Young-diagram inequalities for the SU(5) bond-alternating diamond chain

For each n ∈ ℤ, the sites aₙ, bₙ and cₙ have five states (colours), P swaps two sites, and

H = Σₙ [2 [P(aₙ, bₙ) + P(aₙ, cₙ)] + 4 [P(bₙ, aₙ₊₁) + P(cₙ, aₙ₊₁)] + P(bₙ, cₙ)].

Bound the ground-state energy per cell, e, in exact rationals.

Bounds and percentage ranges are rounded outwards (lower ends down, upper ends up), but values after ≈ are rounded to the nearest. The gap and percentages come from the printed bounds.

Averaged over n, let x = ⟨P(aₙ, bₙ) + P(aₙ, cₙ)⟩/2, y = ⟨P(bₙ, aₙ₊₁) + P(cₙ, aₙ₊₁)⟩/2 and z = ⟨P(bₙ, cₙ)⟩, so that e = 4x + 8y + z. A block here is two groups of sites, with one coupling inside each and one between them. The sum P(A) of all swaps in a group equals Σ(column − row) over the boxes of its Young diagram, which has at most five rows and is written by row lengths. The swaps across are P(A; B) = P(A ∪ B) − P(A) − P(B), and α⊗β → γ gives the diagrams of A, B and A ∪ B. A block's lowest level, averaged over its images under the lattice's symmetries, is a linear inequality on the means, and a linear program combines these.

Single bonds give x ≥ −1, y ≥ −1 and z ≥ −1, so e ≥ −4 − 8 − 1 = −13. Such blocks of three, four, five or six gain nothing in x, y and z alone.

Bring in the uncoupled p = ⟨P(aₙ, aₙ₊₁)⟩, which must cancel in the end:
- 2P(a₁, a₂; b₁) − P(a₁, a₂) is least for [11]⊗[1] → [111], at 2(−3 + 1) − (−1) = −3, tied with [2]⊗[1] → [21], so 2x + 2y − p ≥ −3.
- P(a₁, b₁, c₁, b₂, c₂; a₂) is least for [2111]⊗[1] → [21111], at −9 + 5 = −4, so 2x + 2y + p ≥ −4.
Then e = (2x + 2y − p) + (2x + 2y + p) + 4y + z ≥ −3 − 4 − 4 − 1 = −12. An optimal point is x = −3/4, y = −1, z = −1, p = −1/2.

Bring in the uncoupled q = ⟨P(bₙ, cₙ₊₁) + P(cₙ, bₙ₊₁)⟩/2 and r = ⟨P(bₙ, bₙ₊₁) + P(cₙ, cₙ₊₁)⟩/2, which must cancel in the end:
- 3P(b₁, c₁, b₂; a₂) − P(b₁, c₁, b₂) is least for [111]⊗[1] → [1111], at 3(−6 + 3) − (−3) = −6, tied with [21]⊗[1] → [211] and [3]⊗[1] → [31], so 3x + 6y − z − q − r ≥ −6.
- 2P(c₁, b₂; a₂) − P(c₁, b₂) is least for [11]⊗[1] → [111], at 2(−3 + 1) − (−1) = −3, tied with [2]⊗[1] → [21], so 2x + 2y − q ≥ −3.
- 2P(b₁, b₂; a₂) − P(b₁, b₂) is least for [11]⊗[1] → [111], at 2(−3 + 1) − (−1) = −3, tied with [2]⊗[1] → [21], so 2x + 2y − r ≥ −3.
- P(c₁, a₂, b₂, c₂; b₁, a₃) − P(b₁, a₃) is least for [1111]⊗[2] → [21111], at (−9 + 6 − 1) − 1 = −5, tied with [211]⊗[11] → [21111], [211]⊗[2] → [2211] and [22]⊗[2] → [222], so 3y + z + p + q + r ≥ −5.
Then e = (4/7)(3x + 6y − z − q − r) + (16/21)(2x + 2y − p) + (4/21)(2x + 2y − q) + (4/21)(2x + 2y − r) + (16/21)(3y + z + p + q + r) + (17/21)z ≥ −24/7 − 16/7 − 4/7 − 4/7 − 80/21 − 17/21 = −241/21 ≈ −11.4762. An optimal point is x = −17/21, y = −19/21, z = −1, p = −3/7, q = −3/7, r = −3/7.

All two-group blocks of up to six among seven consecutive sites (ordered a₁, b₁, c₁, a₂, …), with 11 unknowns, give e ≥ −149/13 ≈ −11.4615 from 6 inequalities, a separate certificate that is not printed. The uncoupled p, q and r were picked with hindsight, by trying subsets of the means in this program's certificate.

From above, take products of antisymmetrized blocks. A swap is −1 inside one, and between blocks its mean is the chance of equal colours. Periods of 1, 2, 3 and 4 cells were searched.
- Single sites, repeated every cell: give colour 1 to a₁, colour 2 to b₁ and colour 3 to c₁. Then x = 0, y = 0 and z = 0, so e ≤ 0.
- Pairs, repeated every two cells: antisymmetrize c₁a₂ in colours {1, 2} and c₂a₃ in colours {3, 4}; give colour 5 to b₁, b₂. Then x = 0, y = (−2×1 + 2×0)/4 = −1/2 and z = 0, so e ≤ −4.
- Up to five sites, repeated every three cells: antisymmetrize b₁c₁a₂b₂ in colours {1, 2, 3, 4} and c₂a₃b₃c₃a₄ in a singlet. Then x = (3×1/5 − 3×1)/6 = −2/5, y = (−5×1 + 1/5)/6 = −4/5 and z = (−2×1 + 1/5)/3 = −3/5, so e ≤ −43/5 = −8.6.

Numerically, weighted clusters of 7 sites certify e ≥ −11.061 (0.2 s for the best cluster tried), and a matrix-product state of bond dimension 32 certifies e ≤ −10.070 (29 s). The gap between the rational bounds −149/13 (from all two-group blocks) and −43/5 is 2.862, about 23% of the best upper bound's depth below the infinite-temperature energy of 2.6. By the numerical bounds, the rational lower bound's own error is 13 to 49% of that gap.

The matrix-product state has x = −0.452, y = −0.908, z = −0.996, p = −0.149, q = −0.070 and r = −0.069 (uncertified).